Levels of the one-dimensional well sech²(x) − sech⁶(x), from integrals of the potential

On the whole line, H = −d²/dx² − g v(x), with v = sech²(x) − sech⁶(x). Write its levels as −κ², with κ₁ > κ₂ > …. Bound κ₁ for g = 0.3, 1, 2.5, 5, 8 and 25, using only integrals of v and its derivatives. Relative errors are in brackets.

Bounds are rounded outwards (lower ones down, upper ones up). Percentages come from the printed numbers.

The Faddeev–Zakharov trace identities say that Σκ = I₁ + m₀, Σκ³ = I₃ − 3m₂, Σκ⁵ = I₅ + 5m₄ and Σκ⁷ = I₇ − 7m₆. The I are the Korteweg–de Vries integrals below, and mₙ = −∫₀^∞ kⁿ ln|t(k)| dk/π, where t is the transmission amplitude. Since |t| ≤ 1, the mₙ are moments of a positive measure, and dropping them gives bounds that alternate in direction.

Here v′ = 2(3 sech⁴(x) − 1) tanh(x) sech²(x) and v″ = 2(−1 + 3 tanh²(x) + 3 sech⁴(x) − 21 sech⁴(x) tanh²(x)) sech²(x). Over the whole line, and enclosed in interval arithmetic,
∫v = 14/15 ≈ 0.9333333
∫v² = 844/3465 ≈ 0.24357864
∫v³ = 57776/765765 ≈ 0.07544873
∫v⁴ = 8354912/334639305 ≈ 0.02496692
∫v′² = 3376/5005 ≈ 0.6745255
∫vv′² = 1945024/14549535 ≈ 0.1336829
∫v″² = 9536/1001 ≈ 9.526474

I₁ = (1/4)∫gv ≈ 0.2333333g
I₃ = (3/16)∫g²v² ≈ 0.04567100g²
I₅ = (5/32)∫(g³v³ − g²v′²/2) ≈ 0.01178886g³ − 0.05269730g²
I₇ = (35/256)∫(g⁴v⁴ − 2g³vv′² + g²v″²/5) ≈ 0.003413446g⁴ − 0.03655392g³ + 0.2604895g²

For g ≤ 2.5 there is exactly one level: I₁ > 0 requires one, a wall at x = 0 removes at most one, and a validated node count finds none on either side of it. So κ₁ lies above I₁ and I₅^(1/5) (if I₅ > 0), and below I₃^(1/3) and I₇^(1/7). Cauchy–Schwarz does better: m₂² ≤ m₀m₄ raises the lower bound, and m₄² ≤ m₂m₆ lowers the upper one. Errors are measured from the middle of the node count's interval.
- g = 0.3: the four integrals are about 0.0700000, 0.00411039, −0.00442446 and 0.0224847. So κ₁ is above 0.070 (41%), and below 0.161 (35%) and 0.582 (387%). Cauchy–Schwarz leaves 0.071 (41%) to 0.150 (25%), and node counting gives 0.1195 < κ₁ < 0.1196.
- g = 1: the four integrals are about 0.233333, 0.0456710, −0.0409084 and 0.227349. So κ₁ is above 0.233 (27%), and below 0.358 (13%) and 0.810 (155%). Cauchy–Schwarz leaves 0.245 (23%) to 0.337 (6.1%), and node counting gives 0.3176 < κ₁ < 0.3177.
- g = 2.5: the four integrals are about 0.583333, 0.285444, −0.145157 and 1.19024. So κ₁ is above 0.583 (3.9%), and below 0.659 (8.6%) and 1.026 (69%). Cauchy–Schwarz leaves 0.596 (1.8%) to 0.625 (3.0%), and node counting gives 0.6069 < κ₁ < 0.6070.

With any number of levels, κ₁³ ≤ I₃, κ₁⁷ ≤ I₇ and κ₁² ≥ I₅/I₃. If κ₁³ has to exceed I₃/2, then κ₁⁵ + (I₃ − κ₁³)^(5/3) ≥ I₅ is stronger.
- g = 5: the four integrals are about 1.16667, 1.14178, 0.156175 and 4.07640. So κ₁ is below 1.046 (11%) and 1.223 (29%), and above 0.369 (61%). As I₁ exceeds the best upper bound, there are at least two levels. Node counting gives 0.9461 < κ₁ < 0.9462, and numerically κ ≈ 0.9462 and 0.4608, whose cubes make up 83% of I₃.
- g = 8: the four integrals are about 1.86667, 2.92294, 2.66327 and 11.9372. So κ₁ is below 1.43 (14%) and 1.43 (14%), and above 0.95 (25%). As I₁ exceeds the best upper bound, there are at least two levels. Node counting gives 1.259 < κ₁ < 1.260, and numerically κ ≈ 1.259 and 0.8727, whose cubes make up 91% of I₃.
- g = 25: the four integrals are about 5.83333, 28.5444, 151.265 and 925.028. So κ₁ is below 3.06 (25%) and 2.66 (8.3%), and above 2.30 (6.4%). As I₁ exceeds twice the best upper bound, there are at least three levels. Node counting gives 2.456 < κ₁ < 2.457, and numerically κ ≈ 2.457, 2.305, 0.9277 and 0.4460, whose cubes make up 98% of I₃.